Frustrating spins 3/2 on a square with coupled diagonals

All 4 sites have spin s = 3/2. H = Σ J Sᵢ·Sⱼ over 6 bonds:
J = 3 on 1–2, 1–4
J = 2 on 1–3
J = x on 2–3, 2–4, 3–4
As x rises from 0, bound the first point x* at which the ground state's total spin changes.

Bounds are rounded outwards (lower ones down, upper ones up), and the intercepts and slopes of the states' lines are rounded up. Percentages come from the printed bounds.

Write H = A + xB. For x ≤ 0, Lieb–Mattis applies to the sublattices {1} and {2,3,4}, of spins 3/2 and 3×3/2 = 9/2, so S = 3. Let E be the lowest energy with S = 3, and F that of the other 6 sectors. Certified diagonalization (<0.1 s) gives, at x = 0:
S | multiplets | energy ≥ | slope ⟨B⟩ ≤
0 | 4 | −13.501 | −3.749
1 | 9 | −15.843 | −1.347
2 | 11 | −18.848 | 2.171
3 | 10 | −22.108 | 6.708
4 | 6 | −11.511 | 6.684
5 | 3 | 1.841 | 6.695
6 | 1 | 17.999 | 6.751

Split B into solvable pieces, with S(…) summing spins:
  0.5 S(2,3,4)² ≥ 0.5×(1/2)×(3/2) = 0.375
Subtract the squares' s(s+1) terms, 1.5×3.75 = 5.625. So B ≥ 0.375 − 5.625 = −5.25. By Weyl, F ≥ −18.848 − 5.25x while E's state at x = 0 gives E ≤ −22.107 + 6.708x, so x* ≥ 3.259/11.958 ≥ 0.272.

E and F are concave, so they lie above their chords and below their states' lines ⟨A⟩ + x⟨B⟩. The spin holds while one of E's lines is under F's chords, and has changed once one of F's lines is under E's chords. A coarse scan first finds the spin changed at x = 1, so start there.
x = 1: E ≥ −15.428 with line −22.063 + 6.637x, and F ≥ −17.251 (S = 0) with line −13.499 − 3.749x.
  −22.063 + 6.637x minus F's chord is −3.215 at 0 and 1.825 at 1, so x* ≥ 1×3.215/5.04 ≥ 0.637.
  S = 2's line from x = 0, −18.847 + 2.171x, minus E's chord is 3.261 at 0 and −1.248 at 1, so x* ≤ 1×3.261/4.509 ≤ 0.724.
x = 0.7: E ≥ −17.424 with line −22.092 + 6.671x, and F ≥ −17.349 (S = 2) with line −18.818 + 2.101x.
  [0, 0.7] is safe: at worst, at 0.7, −17.422 < −17.349.
  −22.092 + 6.671x minus F's chord is −0.0733 at 0.7 and 1.83 at 1, so x* ≥ 0.7 + 0.3×0.0733/1.9033 ≥ 0.7115.
  −18.818 + 2.101x minus E's chord is 0.0767 at 0.7 and −1.289 at 1, so x* ≤ 0.7 + 0.3×0.0767/1.3657 ≤ 0.7169.
x = 0.72: E ≥ −17.2901 with line −22.0912 + 6.6684x, and F ≥ −17.3069 (S = 2) with line −18.8166 + 2.097x.
  −22.0912 + 6.6684x minus F's chord is −0.07432 at 0.7 and 0.016948 at 0.72, so x* ≥ 0.7 + 0.02×0.07432/0.091268 ≥ 0.7162.
  −18.8166 + 2.097x minus E's chord is 0.0753 at 0.7 and −0.01666 at 0.72, so x* ≤ 0.7 + 0.02×0.0753/0.09196 ≤ 0.7164.

So 0.7162 ≤ x* ≤ 0.7164. The width is 0.028% of the lower end, and Weyl's bound reached 38% of that end. To first order in x, S = 2 would cross at (−18.848 + 22.108)/(6.708 − 2.171) ≈ 0.719. Classical spins start to cant near 0.750. Further diagonalization finds a ground state with S = 2 at x = 0.718; S = 0 or 1 (tied to rounding) at x = 1; S = 0 at x = 2, 3 and 4; S = 1 at x = 6, 10 and 20.